CH⁶⁺ at a bond length of 5, lowest δ state: bounding the mean inverse distance from the nucleus of charge 1 from both sides by a moment bootstrap

An electron moves around two fixed nuclei on the z axis: A, of charge 6, at z = −2.5, and B, of charge 1, at z = 2.5. Its distances are a from A and b from B. E is the lowest level with angular momentum 2 about the z axis. In atomic units, without the constant Coulomb energy between A and B,
  H = −∇²/2 + V, with V = −6/a − 1/b.
Take it as known from a trial state that E ≤ −2.19298. The trial state's other means are not bounds, however. The task is to bound the mean inverse distance from the nucleus of charge 1 in the exact state, without a basis set.

Use the prolate spheroidal coordinates λ = (a + b)/5 and μ = (a − b)/5, and let p = λ² − μ², so that λ ≥ 1, −1 ≤ μ ≤ 1 and V = 2μ/p − 14λ/(5p). The lowest state is unique and has no nodes beyond those that its symmetry forces, so it is χ times a function of λ and μ, where χ = (x + iy)². As ∇²χ = 0, ∇²(χf) = χΔf, where Δf = ∇²f + 2∇χ·∇f/χ. Then
  |∇λ|² = 4(λ² − 1)/(25p), |∇μ|² = 4(1 − μ²)/(25p), ∇λ·∇μ = 0, Δλ = 24λ/(25p), Δμ = −24μ/(25p).
The quantity to bound is the mean of O = 2λ/(5p) + 2μ/(5p). In the trial state, which comes from a large variational calculation, this mean is about 0.1937 (computed).

Let ψ be the lowest state, ⟨X⟩ the mean of X with weight |ψ|², and g = ∇ ln(ψ/χ). For any function f, ⟨f(H − E)⟩ = 0, which after integrating by parts reads
  ⟨f|g|²/2 + f(V − E) − Δf/4⟩ = 0.
For any vector field Y, integrating by parts gives
  ⟨Y·g + div Y/2⟩ = 0,
where div includes the weight |χ|², so that div(h∇v) = ∇h·∇v + hΔv. Here Y and ∇f must stay bounded near the charges, have no jumps, and grow at most like a power, so that no boundary term is left. The bootstrap keeps a few of these identities, forgets that they come from a wave function, and allows any probability distribution of the configuration and of g that satisfies them. The bound is the most extreme mean of any allowed distribution. An identity that this distribution already satisfies can't improve it alone. One that it violates may not either, if other distributions tie with it. To prove a bound, add the identities with multipliers, so that f and Y become sums. Completing the square in g gives
  ⟨f(V − E) − Δf/4 + div Y/2 − |Y|²/(2f)⟩ ≤ 0, provided that f ≥ 0.
As f ≥ 0, this stays true with E raised to −2.19298. Call the function in these brackets U. Then if O + U ≥ C everywhere, ⟨O⟩ ≥ C, and if O − U ≤ C everywhere, ⟨O⟩ ≤ C. “Proved” means that this was verified rigorously for all configurations by Bernstein subdivision. Proved bounds are rounded outwards. Limits are for ε → 0⁺, and a vanishing probability can still add to a mean that is large there. The distributions are rounded, so they meet even the kept identities only to within about 3% of their terms.

Each round scans a list of 26 simple identities for single additions, taking each f with its matching Y. It also looks for groups, by adding all the identities up to some degree and, if they gain, dropping the least useful in turn. It sets aside additions that gain too little, are numerically doubtful, or would bring more than 6 new identities or 14 in all. Of the rest it keeps the one with the largest estimate of ln(old gap/new gap)/(n + 1), even if another has a better bound. Here n is the number of identities added, and the gap is to the trial state's mean of O. Any other additions shown are picked afterwards, and only if their bounds are worse and don't nearly tie. The tests on the distributions also come afterwards, and play no part in the choice.

First the lower bound. Start with (1) and (2):
  (1) f = 1: ⟨|g|²⟩/2 + 2⟨μ/p⟩ − 14⟨λ/p⟩/5 − E = 0.
  (2) Y = ∇λ: ⟨∇λ·g⟩ + 12⟨λ/p⟩/25 = 0.
These alone give nothing beyond the range of O itself (computed).

Round 1. Some of the candidate identities:
  (3) f = μ: ⟨μ|g|²⟩/2 + 6⟨μ/p⟩/25 − 14⟨λμ/p⟩/5 + 2⟨μ²/p⟩ − E⟨μ⟩ = 0.
  (4) Y = μ∇λ: ⟨μ∇λ·g⟩ + 12⟨λμ/p⟩/25 = 0.
  (5) Y = ∇μ: ⟨∇μ·g⟩ − 12⟨μ/p⟩/25 = 0.
  (6) f = λ: ⟨λ|g|²⟩/2 − 6⟨λ/p⟩/25 − 14⟨λ²/p⟩/5 + 2⟨λμ/p⟩ − E⟨λ⟩ = 0.
  (7) Y = λ∇λ: ⟨λ∇λ·g⟩ + 14⟨λ²/p⟩/25 − 2⟨1/p⟩/25 = 0.
Adding identities to those kept so far would give (computed):
  (3) and (4): no gain (meaning under about 1% of what is left to gain)
  (5): ⟨O⟩ ≥ 0.1930
  (6) and (7): ⟨O⟩ ≥ 0.1323
Keep (5). With f = 1 and Y = 5∇λ + 5∇μ, ⟨O⟩ ≥ 0.19298 is proved.
The allowed distribution with the smallest ⟨O⟩ is about this one (computed), which no wave function has:
  probability 0.648 at λ = 2, μ = −1 (on the axis, 2.5 from A), with g = −5∇λ − 5∇μ
  probability 0.26 at λ = 1, μ = −0.5 (between A and B, 1.3 from A), with g = −5∇λ − 5∇μ
  probability 0.092 at λ = 1, μ = 0 (between A and B, in the midplane), with g = −5∇λ − 5∇μ
  probability 0.4ε at λ = 1, μ = ε − 1 (at A), with g = −5∇λ − 5∇μ

Round 2. Some of the candidate identities, tested on this distribution with E = −2.19298:
  (3) as above.
    Here the left side is −1.56 − 0.14 + 2.25 + 1.01 − 1.71 ≈ −0.15.
  (4) as above.
    Here the left side is 0.518 − 0.387 ≈ 0.131.
  (8) Y = μ∇μ: ⟨μ∇μ·g⟩ + 2⟨1/p⟩/25 − 14⟨μ²/p⟩/25 = 0.
    Here the left side is 0.104 + 0.068 − 0.281 ≈ −0.109.
  (6) as above.
    Here the left side is 3.30 − 0.26 − 4.21 − 1.61 + 3.61 ≈ 0.83.
  (9) Y = λ∇μ: ⟨λ∇μ·g⟩ − 12⟨λμ/p⟩/25 = 0.
    Here the left side is −0.282 + 0.387 ≈ 0.105.
  (7) as above.
    Here the left side is −1.04 + 0.84 − 0.07 ≈ −0.27.
Adding identities to those kept so far would give (computed):
  (4): no gain
  (3), (4), (6), (7), (8) and (9): ⟨O⟩ ≥ 0.19356
  (8): no gain
Keep (3), (4), (6), (7), (8) and (9). Leaving one of them out would give, for example (computed):
  (3), (4), (6), (8) and (9) alone: ⟨O⟩ ≥ 0.19303
  (3), (4), (6), (7) and (8) alone: no gain
With f = 0.9982 + 0.16044λ − 0.17817μ and Y = (5.01124 + 0.84λ − 0.94μ)∇λ + (4.808 + 0.83λ − 0.93μ)∇μ, ⟨O⟩ ≥ 0.193559 is proved.
The allowed distribution with the smallest ⟨O⟩ is about this one (computed), which no wave function has:
  probability 0.809 at λ = 1.34, μ = −0.64 (1.8 from A), with g = −5.08∇λ − 4.91∇μ
  probability 0.17 at λ = 1.65, μ = −1 (on the axis, 1.6 from A), with g = −5.09∇λ − 4.93∇μ
  probability 0.017 at λ = 1, μ = −0.93 (between A and B, 0.18 from A), with g = −5.08∇λ − 4.91∇μ
  probability 0.004 at λ = 2.8, μ = 1 (on the axis, 4.5 from B), with g = −5.06∇λ − 4.89∇μ
  probability 0.0099ε at λ = 1/ε + 1, μ = 0 (far away, in the midplane), with g = −5.24∇λ − 5.17∇μ

Round 3. Some of the candidate identities, tested on this distribution with E = −2.19298:
  (10) Y = λμ∇λ: ⟨λμ∇λ·g⟩ + 14⟨λ²μ/p⟩/25 − 2⟨μ/p⟩/25 = 0.
    Here the left side is 0.543 − 0.589 + 0.047 ≈ 0.001.
  (11) Y = μ²∇λ: ⟨μ²∇λ·g⟩ + 12⟨λμ²/p⟩/25 = 0.
    Here the left side is −0.296 + 0.285 ≈ −0.011.
  (12) f = λμ: ⟨λμ|g|²⟩/2 + 2⟨λμ²/p⟩ − 14⟨λ²μ/p⟩/5 − E⟨λμ⟩ = 0.
    Here the left side is −1.98 + 1.19 + 2.95 − 2.15 ≈ 0.01.
Adding identities to those kept so far would give (computed):
  (10): no gain
  (11): ⟨O⟩ ≥ 0.193620
  (10) and (12): ⟨O⟩ ≥ 0.193572
Keep (11). With f = 1.002312 + 0.17649λ − 0.17546μ and Y = (5.03633 + 0.924λ − 0.936μ − 0.012μ²)∇λ + (4.839 + 0.9λ − 0.92μ)∇μ, ⟨O⟩ ≥ 0.193616 is proved.
The allowed distribution with the smallest ⟨O⟩ is left out, because once rounded it would make an addition that gains look useless.

Round 4. Some of the candidate identities:
  (13) f = μ²: ⟨μ²|g|²⟩/2 − 2⟨1/p⟩/25 + 14⟨μ²/p⟩/25 − 14⟨λμ²/p⟩/5 + 2⟨μ³/p⟩ − E⟨μ²⟩ = 0.
  (14) Y = μ²∇μ: ⟨μ²∇μ·g⟩ + 4⟨μ/p⟩/25 − 16⟨μ³/p⟩/25 = 0.
  (15) f = λ²μ: ⟨λ²μ|g|²⟩/2 + 2⟨μ/p⟩/25 − 8⟨λ²μ/p⟩/25 − 14⟨λ³μ/p⟩/5 + 2⟨λ²μ²/p⟩ − E⟨λ²μ⟩ = 0.
  (16) Y = λ²μ∇λ: ⟨λ²μ∇λ·g⟩ + 16⟨λ³μ/p⟩/25 − 4⟨λμ/p⟩/25 = 0.
  (17) Y = μ³∇μ: ⟨μ³∇μ·g⟩ + 6⟨μ²/p⟩/25 − 18⟨μ⁴/p⟩/25 = 0.
  (18) Y = λμ∇μ: ⟨λμ∇μ·g⟩ + 2⟨λ/p⟩/25 − 14⟨λμ²/p⟩/25 = 0.
Adding identities to those kept so far would give (computed):
  (15) and (16): no gain
  (10) and (12): ⟨O⟩ ≥ 0.193621
  (13), (14) and (17): ⟨O⟩ ≥ 0.193639
  (13): ⟨O⟩ ≥ 0.193623
  (18): ⟨O⟩ ≥ 0.193621
Keep (13), (14) and (17). Leaving one of them out would give, for example (computed):
  (13) and (14) alone: ⟨O⟩ ≥ 0.193624
  (13) and (17) alone: ⟨O⟩ ≥ 0.193627
With f = 0.95967 + 0.17601λ − 0.28307μ − 0.0675μ² and Y = (4.81928 + 0.9215λ − 1.4812μ − 0.3525μ²)∇λ + (4.58 + 0.9λ − 1.49μ − 0.3μ² + 0.013μ³)∇μ, ⟨O⟩ ≥ 0.193636 is proved.

Now the upper bound. Start with (1) and (2).
With f = 0.2 and Y = 2∇λ, ⟨O⟩ ≤ 1.17 is proved.
The allowed distribution with the largest ⟨O⟩ is about this one (computed), which no wave function has:
  probability 1 at λ = 2, μ = 1 (on the axis, 2.5 from B), with g = −10∇λ
  probability 3.4ε at λ = 1, μ = ε − 1 (at A), with g = −10∇λ
  probability 1.9ε at λ = 1 + ε, μ = 1 (at B), with g = −10∇λ

Round 1. Some of the candidate identities, tested on this distribution with E = −2.19298:
  (8) as above.
    Here the left side is 0 + 0.24 − 1.67 ≈ −1.43.
  (4) as above.
    Here the left side is −1.60 − 0.04 ≈ −1.64.
  (3) as above.
    Here the left side is 8.00 − 0.10 + 0.23 + 5.97 + 2.19 ≈ 16.29.
  (9) as above.
    Here the left side is 0 + 0.0400 ≈ 0.0400.
Adding identities to those kept so far would give (computed):
  (8): ⟨O⟩ ≤ 0.23
  (4): no gain
  (3) and (4): ⟨O⟩ ≤ 0.42
  (9): no gain
Keep (8). With f = 0.2 and Y = 1.13∇λ − 1.1μ∇μ, ⟨O⟩ ≤ 0.232 is proved.
The allowed distribution with the largest ⟨O⟩ is about this one (computed), which no wave function has:
  probability 0.93 at λ = 1.3, μ = −0.74 (1.4 from A), with g = −5.65∇λ − 4.07∇μ
  probability 0.07 at λ = 1.31, μ = 0.74 (1.4 from B), with g = −5.65∇λ + 4.07∇μ

Round 2. Some of the candidate identities, tested on this distribution with E = −2.19298:
  (6) as above.
    Here the left side is 2.69 − 0.27 − 4.14 − 1.45 + 2.85 ≈ −0.32.
  (7) as above.
    Here the left side is −0.711 + 0.828 − 0.070 ≈ 0.047.
  (17) as above.
    Here the left side is 0.104 + 0.115 − 0.189 ≈ 0.030.
  (5) as above.
    Here the left side is −0.222 + 0.268 ≈ 0.046.
Adding identities to those kept so far would give (computed):
  (6) and (7): no gain
  (17): ⟨O⟩ ≤ 0.216
  (5): ⟨O⟩ ≤ 0.227
Keep (17). With f = 0.2 and Y = 1.1∇λ + (0.5μ³ − 1.43μ)∇μ, ⟨O⟩ ≤ 0.217 is proved.
The allowed distribution with the largest ⟨O⟩ is about this one (computed), which no wave function has:
  probability 0.889 at λ = 1.31, μ = −0.67 (1.6 from A), with g = −5.5∇λ − 4.04∇μ
  probability 0.074 at λ = 1.3, μ = −1 (on the axis, 0.75 from A), with g = −5.5∇λ − 4.65∇μ
  probability 0.037 at λ = 1.31, μ = 0.67 (1.6 from B), with g = −5.5∇λ + 4.04∇μ

Round 3. Some of the candidate identities, tested on this distribution with E = −2.19298:
  (5) as above.
    Here the left side is −0.240 + 0.268 ≈ 0.028.
  (6) as above.
    Here the left side is 2.58 − 0.26 − 4.02 − 1.46 + 2.87 ≈ −0.29.
  (13) as above.
    Here the left side is 0.98 − 0.07 + 0.24 − 1.59 − 0.62 + 1.07 ≈ 0.01.
  (11) as above.
    Here the left side is −0.272 + 0.273 ≈ 0.001.
  (9) as above.
    Here the left side is −0.314 + 0.350 ≈ 0.036.
  (19) f = λ²: ⟨λ²|g|²⟩/2 + 2⟨1/p⟩/25 − 14⟨λ²/p⟩/25 − 14⟨λ³/p⟩/5 + 2⟨λ²μ/p⟩ − E⟨λ²⟩ = 0.
    Here the left side is 3.38 + 0.07 − 0.80 − 5.26 − 1.91 + 3.76 ≈ −0.76.
  (3) as above.
    Here the left side is −1.28 − 0.13 + 2.04 + 0.87 − 1.41 ≈ 0.09.
  (4) as above.
    Here the left side is 0.349 − 0.350 ≈ −0.001.
Adding identities to those kept so far would give (computed):
  (9): no gain
  (5): ⟨O⟩ ≤ 0.2154
  (3) and (4): no gain
  (5), (6), (11), (13) and (19): ⟨O⟩ ≤ 0.1972
Keep (5), (6), (11), (13) and (19). Leaving one of them out would give, for example (computed):
  (5), (6), (11) and (13) alone: ⟨O⟩ ≤ 0.2030
  (5), (6), (13) and (19) alone: ⟨O⟩ ≤ 0.2123
With f = 1.18009 − 0.073λ + 0.015λ² + 0.258μ² and Y = (5.646 + 1.4μ²)∇λ + (4.8 − 1.155μ − 0.53μ³)∇μ, ⟨O⟩ ≤ 0.1974 is proved.
The allowed distribution with the largest ⟨O⟩ is about this one (computed), which no wave function has:
  probability 0.452 at λ = 1.4, μ = −0.5 (2.3 from A), with g = −5.12∇λ − 4.65∇μ
  probability 0.39 at λ = 1.21, μ = −0.81 (1.0 from A), with g = −5.12∇λ − 4.69∇μ
  probability 0.15 at λ = 1.8, μ = −0.91 (2.2 from A), with g = −5.19∇λ − 4.77∇μ
  probability 0.008 at λ = 2.1, μ = 1 (on the axis, 2.8 from B), with g = −5.22∇λ − 2.31∇μ

Round 4. Some of the candidate identities, tested on this distribution with E = −2.19298:
  (3) as above.
    Here the left side is −1.33 − 0.14 + 2.11 + 0.87 − 1.47 ≈ 0.04.
  (4) as above.
    Here the left side is 0.351 − 0.362 ≈ −0.011.
  (7) as above.
    Here the left side is −0.735 + 0.805 − 0.065 ≈ 0.005.
  (9) as above.
    Here the left side is −0.372 + 0.362 ≈ −0.010.
  (20) Y = λ²∇λ: ⟨λ²∇λ·g⟩ + 16⟨λ³/p⟩/25 − 4⟨λ/p⟩/25 = 0.
    Here the left side is −1.08 + 1.26 − 0.17 ≈ 0.01.
Adding identities to those kept so far would give (computed):
  (3) and (4): ⟨O⟩ ≤ 0.1956
  (9): ⟨O⟩ ≤ 0.1964
  (20): ⟨O⟩ ≤ 0.1970
  (3), (4), (7) and (9): ⟨O⟩ ≤ 0.1948
Keep (3), (4), (7) and (9). Leaving one of them out would give, for example (computed):
  (3), (4) and (7) alone: ⟨O⟩ ≤ 0.1953
  (3), (4) and (9) alone: ⟨O⟩ ≤ 0.1951
With f = 0.97905 − 0.1478λ + 0.58μ + 0.011λ² + 0.3026μ² and Y = (4.7865 − 0.48λ + 3μ + 1.5μ²)∇λ + (4.53 − 0.7λ + 1.64μ − 0.59μ³)∇μ, ⟨O⟩ ≤ 0.1948 is proved.

Together, 0.193636 ≤ ⟨O⟩ ≤ 0.1948.